Building Bazley's bound for ¹A₁′, ³E′ and ¹E′ in B₃¹³⁺ (equilateral triangle, R = 0.6 bohr)

Two electrons move in the continuum around fixed nuclei: B(1), B(2) and B(3) form an equilateral triangle of side R, where R = 0.6. In atomic units Ĥ = h₁ + h₂ + 1/r₁₂, with h = −∇²/2 − 5/r_B(1) − 5/r_B(2) − 5/r_B(3). Energies omit the nuclear repulsion, 3·25/0.6 = 125. The point group is D3h, with B(1) at (0.35, 0, 0), B(2) at (−0.17, 0.30, 0) and B(3) at (−0.17, −0.30, 0). In each of the sectors ¹A₁′ (totally symmetric), ³E′ (transforming like x) and ¹E′, the levels are E₀ ≤ E₁ ≤ …, with each multiplet counted once. Which configurations carry the lower bound on E₀?

Bounds are rounded outwards (lower ones down, upper ones up). Gaps and percentages come from the printed numbers.

The states of h below −6 are counted by the eigenvalues above 1 of its Birman–Schwinger kernel. Expanding that in 1950 Sturmians, with a bound on the rest, shows that eigenvalue number 29 is at most 0.956, so there are only 28: 6×a₁′ + 6×e′ + 3×a₂″ + 3×e″ + a₂′. Gaussian orbitals |i⟩ approximate those, and a₂″ + 2×a₁′ + 2×e′ + e″ more, marked °, allow for correlation. Bounds on their residuals prove h ≥ Σ eᵢ|i⟩⟨i| − 6(1 − P), where P projects on all 37. These are the main ones used below, with their radius about the centre of charge and their e:

orbital | √⟨r²⟩ | e
1a₁′ | 0.383 | −33.111
1e′ | 0.468 | −25.684
2a₁′ | 0.834 | −14.112
2e′ | 0.74 | −13.425
3a₁′ | 0.80 | −11.635
3e′ | 1.0 | −10.820
4a₁′ | 1.4 | −7.914
6e′ | 1.9 | −6.218
7a₁′° | 1.0 | −3.555
7e′° | 0.99 | −2.612
8e′° | 1.0 | −1.090

Without repulsion a configuration has its bare energy, the sum of its e. A state with an electron outside P is only known to lie above −33.111 − 6 = −39.111, a ceiling on every bound from these orbitals. Bazley's projection restores part of the repulsion: by Cauchy–Schwarz, 1/r₁₂ is at least the operator that is (Q r₁₂ Q)⁻¹ on a set Q of configurations and 0 elsewhere, so that replacement lowers every level. A bound is set either by an eigenvalue of the matrix inside Q or by something left outside. Q starts from the lowest configuration. Each later step adds the lowest one outside if that holds the bound down, and otherwise the one that gains most at that step. The first few give a certificate: with their bare energies D on a diagonal and a rounded matrix M ≥ Q r₁₂ Q, completing squares in D + M⁻¹ − x leaves as many negative ones as there are eigenvalues below x. That is done with the exact M⁻¹ and shown rounded, without terms under 0.0005, and rounding M and x can leave it a little below the table's row for the same configurations. The conclusions use each table's last row, and not these short certificates.

¹A₁′ has 8·9/2 (a₁′⊗a₁′) + 8·9/2 (e′⊗e′) + 4·5/2 (a₂″⊗a₂″) + 4·5/2 (e″⊗e″) + 1·2/2 (a₂′⊗a₂′) = 93 configurations. From above, 128 correlated Gaussians give −63.7116, which leaves 2.5104 to recover from bare (1a₁′)².

added to Q | its bare energy | bound set by | E₀ ≥ | recovered
(1a₁′)² | −33.111 − 33.111 = −66.222 | Q's matrix | −64.212 | 80.1%
(1e′)² | −25.684 − 25.684 = −51.368 | Q's matrix | −64.065 | 85.9%
1a₁′ 2a₁′ | −33.111 − 14.112 = −47.223 | Q's matrix | −64.010 | 88.1%
1e′ 3e′ | −25.684 − 10.820 = −36.504 | Q's matrix | −63.993 | 88.8%
1a₁′ 7a₁′° | −33.111 − 3.555 = −36.666 | Q's matrix | −63.980 | 89.3%
1a₁′ 4a₁′ | −33.111 − 7.914 = −41.025 | Q's matrix | −63.958 | 90.2%
1e′ 8e′° | −25.684 − 1.090 = −26.774 | Q's matrix | −63.946 | 90.7%
all 93 |  | Q's matrix | −63.832 | 95.2%

For the first three, with x = −64.013:

rows of M | rows of M⁻¹, to four decimals | diagonal of D + M⁻¹ − x
0.498  −0.144  −0.121 | 2.2352  0.5626  0.2654 | 0.0262
−0.144  0.532  0.085 | 0.5626  2.0522  −0.1268 | 14.6972
−0.121  0.085  0.839 | 0.2654  −0.1268  1.2430 | 18.0330

The quadratic form is about 18.033(v₃ + 0.015v₁ − 0.007v₂)² + 14.696(v₂ + 0.038v₁)² + 0.0006v₁². Outside Q nothing is below 1a₁′ 3a₁′ at −44.746, so E₀ ≥ −64.013, against the table's −64.010.

³E′ has 8·8 (a₁′⊗e′) + 8·7/2 (e′⊗e′) + 8·1 (e′⊗a₂′) + 4·4 (a₂″⊗e″) + 4·3/2 (e″⊗e″) = 122 configurations. From above, 256 correlated Gaussians give −57.0972, which leaves 1.6978 to recover from bare 1a₁′ 1e′.

added to Q | its bare energy | bound set by | E₀ ≥ | recovered
1a₁′ 1e′ | −33.111 − 25.684 = −58.795 | Q's matrix | −57.277 | 89.4%
1e′ 2a₁′ | −25.684 − 14.112 = −39.796 | Q's matrix | −57.243 | 91.4%
1e′ 2e′ | −25.684 − 13.425 = −39.109 | Q's matrix | −57.229 | 92.2%
1a₁′ 3e′ | −33.111 − 10.820 = −43.931 | Q's matrix | −57.219 | 92.8%
1a₁′ 8e′° | −33.111 − 1.090 = −34.201 | Q's matrix | −57.209 | 93.4%
1e′ 7a₁′° | −25.684 − 3.555 = −29.239 | Q's matrix | −57.200 | 93.9%
1e′ 4a₁′ | −25.684 − 7.914 = −33.598 | Q's matrix | −57.184 | 94.9%
all 122 |  | Q's matrix | −57.128 | 98.2%

For the first three, with x = −57.231:

rows of M | rows of M⁻¹, to four decimals | diagonal of D + M⁻¹ − x
0.659  −0.118  −0.078 | 1.5682  0.1939  0.1357 | 0.0042
−0.118  0.911  0.062 | 0.1939  1.1274  −0.0674 | 18.5624
−0.078  0.062  0.813 | 0.1357  −0.0674  1.2482 | 19.3702

The quadratic form is about 19.370(v₃ + 0.007v₁ − 0.003v₂)² + 18.562(v₂ + 0.010v₁)² + 0.0012v₁². Outside Q nothing is below 1a₁′ 2e′ at −46.536, so E₀ ≥ −57.231, against the table's −57.229.

¹E′ has 8·8 (a₁′⊗e′) + 8·9/2 (e′⊗e′) + 8·1 (e′⊗a₂′) + 4·4 (a₂″⊗e″) + 4·5/2 (e″⊗e″) = 134 configurations. From above, 256 correlated Gaussians give −55.9787, which leaves 2.8163 to recover from bare 1a₁′ 1e′.

added to Q | its bare energy | bound set by | E₀ ≥ | recovered
1a₁′ 1e′ | −33.111 − 25.684 = −58.795 | Q's matrix | −56.598 | 78.0%
(1e′)² | −25.684 − 25.684 = −51.368 | Q's matrix | −56.511 | 81.1%
1a₁′ 3e′ | −33.111 − 10.820 = −43.931 | Q's matrix | −56.466 | 82.7%
1e′ 2e′ | −25.684 − 13.425 = −39.109 | Q's matrix | −56.428 | 84.0%
1a₁′ 8e′° | −33.111 − 1.090 = −34.201 | Q's matrix | −56.396 | 85.2%
1a₁′ 6e′ | −33.111 − 6.218 = −39.329 | Q's matrix | −56.364 | 86.3%
1e′ 7e′° | −25.684 − 2.612 = −28.296 | Q's matrix | −56.348 | 86.9%
all 134 |  | Q's matrix | −56.187 | 92.6%

For the first three, with x = −56.471:

rows of M | rows of M⁻¹, to four decimals | diagonal of D + M⁻¹ − x
0.456  −0.118  −0.102 | 2.3578  0.4483  0.2183 | 0.0338
−0.118  0.607  0.028 | 0.4483  1.7347  −0.0027 | 6.8377
−0.102  0.028  1.044 | 0.2183  −0.0027  0.9793 | 13.5193

The quadratic form is about 13.519(v₃ + 0.016v₁)² + 6.838(v₂ + 0.066v₁)² + 0.0009v₁². Outside Q nothing is below 1a₁′ 2e′ at −46.536, so E₀ ≥ −56.471, against the table's −56.466.

Taking out of the full Q every configuration with an orbital of one symmetry lowers the bounds by:

orbitals | ¹A₁′ | ³E′ | ¹E′
a₁′ | 2.390 (to bare (1a₁′)²) | 1.667 (to bare 1a₁′ 1e′) | 2.608 (to bare 1a₁′ 1e′)
e′ | 0.207 | 1.667 (to bare 1a₁′ 1e′) | 2.608 (to bare 1a₁′ 1e′)
a₂″ | 0.030 | 0.006 | 0.028
e″ | 0.008 | 0.006 | 0.029
a₂′ | under 0.001 | under 0.001 | under 0.001

The full bounds took 21 s. In the vector that attains each (uncertified), the slack comes from the projected repulsion and from replacing h by e. Those two parts reach from the unrounded bound up to that vector's own true energy, and so need not add up to the gap to the Gaussians' upper bound. That gap is also given relative to the ionization energy (the ion's ground energy, from a separate trial function, less this level's upper bound: −33.108 + 63.711 = 30.603 for ¹A₁′, −33.108 + 57.097 = 23.989 for ³E′, −33.108 + 55.978 = 22.870 for ¹E′).

sector | leading weights | true − projected repulsion | ⟨h₁ + h₂⟩ − bare | gap
¹A₁′ | (1a₁′)² 0.996, (1e′)² 0.0023, 1a₁′ 2a₁′ 0.00062 | 2.4521 − 2.3318 = 0.1203 | 0.0079 | 0.1204 (0.39%)
³E′ | 1a₁′ 1e′ 0.999, 1e′ 2a₁′ 0.00020, 1a₁′ 3e′ 0.00012 | 1.6771 − 1.6548 = 0.0223 | 0.0088 | 0.0308 (0.13%)
¹E′ | 1a₁′ 1e′ 0.990, (1e′)² 0.0074, 1a₁′ 3e′ 0.00080 | 2.7293 − 2.5145 = 0.2148 | 0.0110 | 0.2083 (0.91%)